Ground-state phase diagram of the Ising model on the simple cubic lattice

The infinite simple cubic lattice consists of the integer points (x, y, z), with metric R² = x² + y² + z². Each site has a spin σ = ±1, and H = Σ J σᵢσⱼ − Σ h σᵢ, counting each pair once, with couplings labelled by symmetry class.

class | R² | example | pairs per site
1 | 1 | (0,0,0) to (1,0,0) | 3
2 | 2 | (0,0,0) to (1,1,0) | 6
3 | 3 | (0,0,0) to (1,1,1) | 4

Bound the ground-state energy per site, E₀, for all real J₁, J₂, J₃ and h.

With spatial averages M = ⟨σ⟩ and C = ⟨σᵢσⱼ⟩, the energy per site is E = −hM + 3J₁C₁ + 6J₂C₂ + 4J₃C₃. An inequality that holds in every state of a small cluster can be averaged over all the cluster's symmetry images. That makes it a linear constraint on these moments in any configuration, periodic or not. Below, a, b, c, … are the values on a cluster's sites, in order, and brackets give the classes of their pairs. A star marks the image under reversal of all spins.

On the pair a (0,0,0), b (1,1,1) [in class 3], L₁ = ⟨(1−a)(1−b)⟩ = 1 − 2M + C₃ ≥ 0.
On (0,0,0), (1,1,0) [in class 2], L₂ = ⟨(1−a)(1−b)⟩ = 1 − 2M + C₂ ≥ 0.
On (0,0,0), (1,0,0) [in class 1], L₃ = ⟨(1−a)(1−b)⟩ = 1 − 2M + C₁ ≥ 0.
On the right triangle a (0,0,0), b (1,1,0), c (0,0,1) [ac in class 1; ab in 2; bc in 3], ⟨(b+c−a)²⟩ = 3 − 2C₁ − 2C₂ + 2C₃ ≥ 1, as the sum is odd, so L₄ = 1 − C₁ − C₂ + C₃ ≥ 0.
On the sites of L₄, (a−b+c)² ≥ 1 gives L₅ = 1 + C₁ − C₂ − C₃ ≥ 0.
On the regular tetrahedron a (0,0,0), b (1,1,0), c (1,0,1), d (0,1,1) [all pairs in class 2], ⟨(a+b+c+d−1)²⟩ = 5 − 8M + 12C₂ ≥ 1, so L₆ = 1 − 2M + 3C₂ ≥ 0.
On the square a (0,0,0), b (1,0,0), c (0,1,0), d (1,1,0) [ab, ac, bd, cd in 1; ad, bc in 2], ⟨(a+b+c+d−1)²⟩ = 5 − 8M + 8C₁ + 4C₂ ≥ 1, so L₇ = 1 − 2M + 2C₁ + C₂ ≥ 0.
On a (0,0,0), b (1,0,0), c (0,1,0), d (1,1,0), e (0,0,1), f (1,0,1), g (0,1,1) [ab, ac, ae, bd, bf, cd, cg, ef, eg in 1; ad, af, ag, bc, be, ce, df, dg, fg in 2; bg, cf, de in 3], ⟨(a−b−c+d−e+f+g)²⟩ = 7 − 18C₁ + 18C₂ − 6C₃ ≥ 1, so L₈ = 1 − 3C₁ + 3C₂ − C₃ ≥ 0.
On the cube a (0,0,0), b (1,0,0), c (0,1,0), d (1,1,0), e (0,0,1), f (1,0,1), g (0,1,1), k (1,1,1) [ab, ac, ae, bd, bf, cd, cg, dk, ef, eg, fk, gk in 1; ad, af, ag, bc, be, bk, ce, ck, df, dg, ek, fg in 2; ak, bg, cf, de in 3], ⟨(a+b+c+d+e+f+g+k−1)²⟩ = 9 − 16M + 24C₁ + 24C₂ + 8C₃ ≥ 1, so L₉ = 1 − 2M + 3C₁ + 3C₂ + C₃ ≥ 0.
On the sites of L₉, ⟨(a+b+c+d+e+f+g+k−3)²⟩ = 17 − 48M + 24C₁ + 24C₂ + 8C₃ ≥ 1, so L₁₀ = 2 − 6M + 3C₁ + 3C₂ + C₃ ≥ 0.
On the sites of L₉, ⟨(a+b+c+d+e+f+g+k−5)²⟩ = 33 − 80M + 24C₁ + 24C₂ + 8C₃ ≥ 1, so L₁₁ = 4 − 10M + 3C₁ + 3C₂ + C₃ ≥ 0.

These and their starred images enclose a polytope with 19 vertices, listed here up to reversal. As E is linear, its least value at a vertex bounds E₀ from below.

vertex | k with Lₖ = 0 | M | C₁ | C₂ | C₃ | E
I | 1, 2, 3, 4, 5, 8 | 1 | 1 | 1 | 1 | 3J₁ + 6J₂ + 4J₃ − h
II | 1, 1*, 4, 6, 6*, 8, 9, 9* | 0 | 1/3 | −1/3 | −1 | J₁ − 2J₂ − 4J₃
III | 5, 6, 6*, 7, 7*, 8, 9, 9* | 0 | −1/3 | −1/3 | 1 | 4J₃ − J₁ − 2J₂
IV | 1, 1*, 3, 3*, 4, 5, 7, 7*, 9, 9* | 0 | −1 | 1 | −1 | 6J₂ − 3J₁ − 4J₃
V | 1, 2, 6, 8, 10, 11 | 1/2 | 1/3 | 0 | 0 | (2J₁ − h)/2
VI | 1, 3, 10, 11 | 1/2 | 0 | 1/3 | 0 | (4J₂ − h)/2
VII | 2, 3, 5, 6, 7, 8, 10, 11 | 1/2 | 0 | 0 | 1 | (8J₃ − h)/2
VIII | 1, 2, 3, 11 | 3/4 | 1/2 | 1/2 | 1/2 | (6J₁ + 12J₂ + 8J₃ − 3h)/4
IX | 1, 6, 9, 10 | 1/4 | 1/6 | −1/6 | −1/2 | (2J₁ − 4J₂ − 8J₃ − h)/4
X | 6, 7, 9, 10 | 1/4 | −1/6 | −1/6 | 1/2 | (8J₃ − 2J₁ − 4J₂ − h)/4
XI | 1, 3, 7, 9, 10 | 1/4 | −1/2 | 1/2 | −1/2 | (12J₂ − 6J₁ − 8J₃ − h)/4

Periodic structures realize these:
I: σ = +1 everywhere.
II: σ = −1 only where z ≡ 0 mod 2 (2-site cell).
III: σ = −1 only where y + z ≡ 0 mod 2 (2-site cell).
IV: σ = −1 only where x + y + z ≡ 0 mod 2 (2-site cell, rock-salt order).
V: σ = −1 only at (0,0,0), with periods (1,0,0), (0,2,0), (0,0,2) (4-site cell).
VI: σ = −1 only where 2x + 2y + z ≡ 0 mod 4 (4-site cell).
VII: σ = −1 only at (0,0,0), with periods (1,1,1), (1,−1,1), (−1,1,1) (4-site cell).
VIII: σ = −1 only at (0,0,0), with periods (2,0,0), (0,2,0), (0,0,2) (8-site cell).
IX: σ = −1 only at (0,0,0), (0,1,0), (0,0,1), with periods (2,0,0), (0,2,0), (0,0,2) (8-site cell).
X: σ = −1 only at (0,0,0), (0,1,0), (1,0,1), with periods (2,0,0), (0,2,0), (0,0,2) (8-site cell).
XI: σ = −1 only at (0,0,0), (1,1,0), (1,0,1), with periods (2,0,0), (0,2,0), (0,0,2) (8-site cell).

As all 19 are realized, the bound is always exact. A realized vertex is a ground state wherever no adjacent vertex (in brackets) is lower, for example:
IX: 2J₁ + h ≥ 4J₂ + 8J₃ (II), 2J₁ + 4J₂ + 8J₃ ≥ h (V), 4J₃ ≥ J₁ (X), 2J₂ ≥ J₁ (XI).
X: 8J₃ + h ≥ 2J₁ + 4J₂ (III), 2J₁ + 4J₂ + 8J₃ ≥ h (VII), J₁ ≥ 4J₃ (IX), 4J₂ ≥ J₁ + 4J₃ (XI).
XI: 12J₂ + h ≥ 6J₁ + 8J₃ (IV), 6J₁ + 8J₃ ≥ 4J₂ + h (VI), 6J₁ + 24J₃ ≥ 12J₂ + h (VII), J₁ ≥ 2J₂ (IX), J₁ + 4J₃ ≥ 4J₂ (X).

The last table starts from the box in which each moment has its own range, and admits the Lₖ by cluster size. It counts the region's vertices and those that a structure realizes. The searches whose results were kept took 0.06 s, with candidate clusters and inequalities already listed.

inequalities | vertices | realized | relative volume
none | 16 | 2 | 18.1
up to 2 sites | 9 | 3 | 4.52
up to 3 sites | 7 | 3 | 3.02
up to 4 sites | 16 | 7 | 1.79
up to 7 sites | 12 | 9 | 1.10
up to 8 sites | 19 | 19 | 1.00